The saturation field of the spin-(1, ½) Ising–Heisenberg comb with single-ion anisotropy

Each cell n ∈ ℤ has spins aₙ and bₙ of lengths 1 and ½ (ħ = 1), and

H = H₀ − h Sᶻ_total, with H₀ = Σₙ [aᶻₙaᶻₙ₊₁ + 2 [aₙ·bₙ + (aᶻₙ)²]].

Bracket h_sat, the least h at which the polarized state is a ground state.

Bounds are rounded outwards (lower ones down, upper ones up), but values after ≈ are rounded to the nearest.

The polarized state has ⟨H₀⟩ = 1 + 2 × 1/2 + 2 × 1 = 4 per cell. A magnon (one spin lowered by a step) of momentum k costs an eigenvalue of h + T, where the Hermitian matrix T has

T_aa = −5, T_bb = −2, T_ab = √2.

At every k, det(h + T) = h² − 7h + 8. The largest root in h is the same at every k (a flat band). Below it a magnon lowers the energy, so h_sat ≥ h₁ = (7 + √17)/2 ≈ 5.56155.

For each spin let ν = s − Sᶻ and β = S⁺/√(2s). Then, summing the quadratic form over sites, H = const + β†(h + T)β + V, with

V = Σₙ [ν(aₙ)ν(aₙ₊₁) + 2 ν(aₙ)ν(bₙ) + (h − 1) ν(aₙ)(ν(aₙ) − 1)/2].

Every part is nonnegative at h₁, so h_sat = h₁ exactly.

For comparison, H is the sum of the translates of

K = aᶻ₁aᶻ₂ + 2 a₁·b₁ + (aᶻ₁)² + (aᶻ₂)² − h[(1/2) (aᶻ₁ + aᶻ₂) + bᶻ₁],

whose polarized state lies below all its states with 1, 2, 3 and 4 magnons beyond h ≈ 6.8284, 4.667, 3.215 and 1.740 respectively (no larger number needs more than the highest of these), so h_sat ≤ 6.829. Adding to K the best terms that cancel between translates gives 5.56156.

With coupling g on (aᶻₙ)², and 2, 3 and 4 magnons kept within spans of only 32, 16 and 10 sites, which can understate or hide their binding:

g | h₁ | reached at | from 2 to 4 magnons | best upper bound on b₁…b₃
−2 | 3 | every k | 3.1861 (N = 2) | 3.1862
0.5 | (11 + √41)/4 ≈ 4.3508 | every k | not needed | 4.3508
1 | 3 + √3 ≈ 4.7321 | every k | not needed | 4.7321
3 | 4 + √6 ≈ 6.4495 | every k | not needed | 6.4495
4 | (9 + √33)/2 ≈ 7.3723 | every k | not needed | 7.3723
6 | (11 + √57)/2 ≈ 9.2749 | every k | not needed | 9.2750